Three proposed lower bounds for Hf²¹⁺

In atomic units and in the continuum, 51 electrons around a fixed charge 72 have H = Σ (pᵢ²/2 − 72/rᵢ) + Σ 1/rᵢⱼ, with 1275 pairs. E is the lowest energy.
Test these claims.
(a) The shells hold 2, 8, 18, 23. Drop the repulsion within each shell, and let the lower shells screen the nucleus: E ≥ −2·72²/2 − 8·70²/8 − 18·62²/18 − 23·44²/32.
(b) Bazley's projection gives a pair a repulsion of at least 1152/35, from ⟨r₁₂⟩ = 35/1152. With 1275 pairs added to the bare shells, E ≥ −2592·(2 + 8/4 + 18/9 + 23/16) + 1275·1152/35.
(c) The shells up to n hold about 2n³/3 electrons and each full one binds by 72², so E ≥ −72²·76.5^(1/3).

Final and intermediate bounds are rounded outwards (lower ones down, upper ones up) unless marked otherwise. Gaps come from the printed bounds.

1. A trial state. For this bound, take the filling 1s² 2p⁶ 2s² 3d¹⁰ 3s² 3p⁶ 4f¹⁴ 4s² 4p⁶ 4d¹, which needn't be the atom's own. Average over determinants and drop exchange. By Newton's theorem each pair repels by at most ⟨1/r⟩ of its later member, so each subshell sees a point charge Z* and can be hydrogenic. Within a nodeless one there is a further factor 1 − C(4n, 2n)/16ⁿ, at most 5/8 for 1s, 0.73 for 2p, 0.78 for 3d and 0.81 for 4f. Some combination of hydrogenic 3d and 4d is orthogonal to the 3d already chosen, and serves as 4d with energy at most −Z*²/32; likewise for 2s, 3s, 3p, 4s and 4p.
1s²: Z* = 72 − 5/16 = 71.6875, energy −2·71.6875²/2 ≤ −5139
2p⁶: Z* = 72 − 2 − 2.5·0.73 = 68.175, energy −6·68.175²/8 ≤ −3485
2s²: Z* = 72 − 8 − 0.5 = 63.5, energy −2·63.5²/8 ≤ −1008
3d¹⁰: Z* = 72 − 10 − 4.5·0.78 = 58.49, energy −10·58.49²/18 ≤ −1900
3s²: Z* = 72 − 20 − 0.5 = 51.5, energy −2·51.5²/18 ≤ −294
3p⁶: Z* = 72 − 22 − 2.5 = 47.5, energy −6·47.5²/18 ≤ −752
4f¹⁴: Z* = 72 − 28 − 6.5·0.81 = 38.735, energy −14·38.735²/32 ≤ −656
4s²: Z* = 72 − 42 − 0.5 = 29.5, energy −2·29.5²/32 ≤ −54
4p⁶: Z* = 72 − 44 − 2.5 = 25.5, energy −6·25.5²/32 ≤ −121
4d¹: Z* = 72 − 50 = 22, energy −22²/32 ≤ −15
The sum gives E ≤ −13424.

2. A bound that holds. Without repulsion the levels −2592/n² fill as 2, 8, 18, 23, so E ≥ −2592·(2 + 8/4 + 18/9 + 23/16) = −19278.

3. The claims.
(a) comes to about −15319, which the bounds here don't decide. The argument fails. A point charge at the nucleus can repel more than the electron that it stands for: 1/r₁₂ ≥ 1/r₂ fails whenever electron 1 is on the far side.
(b) comes to 22687 (rounded down), and is false: the trial state lies at least 36111 below it. The projection only counts pairs with both electrons in 1s, and at most one of the 1275 is there.
(c) comes to −22007 (rounded down), and is sound. The shells up to n hold n(n + 1)(2n + 1)/3, which is more, so the estimate errs on the safe side: exact filling gives −2592·(2 + 8/4 + 18/9 + 23/16) = −19278.

Result: −19278 ≤ E ≤ −13424. Relative to the trial state's total binding, 13424, the gaps are 43.6% (no repulsion) and 63.9% (claim (c)).